Density-matrix conditions for a 12-site piece of the triangular lattice in the attractive Hubbard model

The sites, with one orbital each, lie on a triangular grid:

 1   2
   3   4   5   6   7
         8       9
          10  11
            12

The 17 nearest-neighbour bonds are 1–2–…–7, 10–11–12, 1–3, 2–4, 4–8, 5–8, 6–9, 7–9, 8–10, 9–11 and 10–12. The Hamiltonian is H = −t Σ hᵢⱼ + U Σ nᵢ↑nᵢ↓, where hᵢⱼ = Σσ (c†ᵢσ cⱼσ + h.c.) hops along a bond. Here t = −1 and U = −6, so energies are in units of |t|.

We bound E₀, the lowest energy of this finite lattice model with 13 electrons and any spin, by minimizing ⟨H⟩ under conditions that every two-electron density matrix obeys. The dual solutions are verified in interval arithmetic.

Bounds are rounded outwards (lower ones down, upper ones up). Gaps, gains and their percentages come from the printed numbers.

The one-electron levels are −2, −1.949, −1.532, −1.195, −1, −0.582, −0.347, −0.261, 1.530, 1.879, 2.467 and 2.989, so 13 free electrons leave an open shell, with one in the orbital at −0.347. The best determinant found gives E₀ ≤ −42.040 and a Lanczos vector of spin 1/2 over 731,808 determinants gives E₀ ≤ −44.103, a correlation energy of 2.063.

Averaged over spin rotations and the four permutations of the sites that preserve H, the one- and two-electron density matrices have 2085 distinct entries, which fix ⟨H⟩ and are tied by ⟨Σnᵢ⟩ = 13 and ⟨c†c(Σnᵢ − 13)⟩ = 0. Condition D asks for ⟨A†A⟩ ≥ 0 for every combination A of products cc, which gives blocks of 78 singlet and 66 triplet pairs. Alone, it lets all 78 electron pairs take the ground state of two electrons with the one-body terms divided by 12. That energy is at least −6.0141 for a singlet and −0.3291 for a triplet, so E₀ ≥ 78×(−6.0141) = −469.0998. This puts 5.21 electrons in one orbital.

Q does the same for c†c†, and G for c†c less a constant, with 144 charge and 144 spin operators. T1 and T2 ask for ⟨A†A + AA†⟩ ≥ 0 with A made of ccc or of c†cc, in which three-electron terms cancel. Here their terms lie on at most two sites or on one of the 23 connected triples. Symmetry splits the blocks further.

conditions | largest block | seconds | E₀ ≥ | gap/correlation energy
DQ | 39 | 4.3 | −336.874 | 14192%
DG | 66 | 7.6 | −46.503 | 116%
DQG | 66 | 7.9 | −46.414 | 112%
DQG + T1 | 80 | 9.8 | −46.305 | 107%
DQG + T2 terms within a bond | 66 | 13 | −46.374 | 110%
DQG + T2 terms on any two sites | 184 | 11 | −46.022 | 93%
DQG + T1 + T2 | 247 | 25 | −45.872 | 86%

The optima found violate the missing conditions by these lowest eigenvalues, for A with a unit vector of coefficients over distinct products of spin orbitals.

optimum | Q (singlet, triplet) | G (charge, spin) | T1 (spin ½, 3/2) | T2 (spin ½, 3/2)
D | −2.7, −2.5 | −16, −29 | −3.3, −3.3 | −29, −29
DQ | imposed | −4.5, −4.5 | −0.47, −0.40 | −4.5, −4.5
DG | −0.19, −0.034 | imposed | −0.12, −0.035 | −0.16, −0.11
DQG | imposed | imposed | −0.061, −0.040 | −0.073, −0.047
DQG + T1 | imposed | imposed | imposed | −0.058, −0.043

A most violated T2 operator at the DQG optimum has 3%, 39% and 58% of its weight on one, two and three sites. Of the 0.542 that T1 and T2 gain together, T1 alone brings 20% and T2 within bonds 7%. Taking one block out of DQG lowers its unrounded bound by 290.162 for G's spin block, 0.279 for D's singlets, 0.087 for G's charge block and 0.062 for Q's singlets, and by under 0.001 for D's triplets or Q's triplets. Some of the uncertified optimal moments compare with the symmetry-averaged trial state's as follows.

moment | DQ | DQG | all five | trial state
⟨n₁⟩ | 1.061 | 0.892 | 0.903 | 0.754
⟨n₂⟩ | 1.096 | 1.307 | 1.278 | 1.433
⟨n₄⟩ | 1.109 | 1.039 | 1.068 | 0.985
⟨n₅⟩ | 1.079 | 1.006 | 1.003 | 1.131
⟨n₆⟩ | 1.088 | 1.048 | 1.048 | 0.933
⟨n₁↑n₁↓⟩ | 4.752 | 0.398 | 0.398 | 0.275
⟨n₂↑n₂↓⟩ | 4.609 | 0.580 | 0.562 | 0.604
⟨n₄↑n₄↓⟩ | 4.554 | 0.443 | 0.444 | 0.329
⟨n₅↑n₅↓⟩ | 4.679 | 0.435 | 0.426 | 0.447
⟨n₆↑n₆↓⟩ | 4.641 | 0.455 | 0.447 | 0.371
⟨h₁₂⟩ | −0.072 | −0.692 | −0.694 | −0.762
⟨h₂₃⟩ | −0.072 | −0.844 | −0.800 | −0.864
⟨h₂₄⟩ | −0.077 | −0.666 | −0.665 | −0.702
⟨h₄₅⟩ | −0.077 | −0.641 | −0.656 | −0.714
⟨h₅₆⟩ | −0.087 | −0.780 | −0.762 | −0.767
⟨S₁·S₂⟩ | −0.003 | −0.031 | −0.033 | −0.032
⟨S₂·S₃⟩ | −0.003 | −0.040 | −0.038 | −0.042
⟨S₂·S₄⟩ | −0.003 | −0.027 | −0.031 | −0.025
⟨S₄·S₅⟩ | −0.003 | −0.024 | −0.030 | −0.025
natural occupation 6 | 1.086 | 1.315 | 1.354 | 1.306
natural occupation 7 | 1.074 | 1.099 | 1.129 | 1.179
natural occupation 8 | 1.074 | 0.935 | 0.966 | 0.816

As U varies, the first three rungs give these lower bounds.

U | best determinant | trial spin | E₀ ≤ | DQ | DG | DQG | last gap/correlation energy
−4 | −32.119 | 1/2 | −33.884 | −225.034 | −35.430 | −35.345 | 83%
1 | −13.332 | 1/2 | −13.499 | −14.213 | −13.656 | −13.606 | 64%
2 | −9.971 | 1/2 | −10.511 | −12.346 | −11.049 | −10.924 | 76%
4 | −4.122 | 1/2 | −5.665 | −9.435 | −7.054 | −6.767 | 71%
8 | 3.054 | 1/2 | 1.178 | −4.633 | −1.679 | −0.819 | 106%
16 | 12.664 | 1/2 | 11.071 | 3.977 | 5.221 | 8.435 | 165%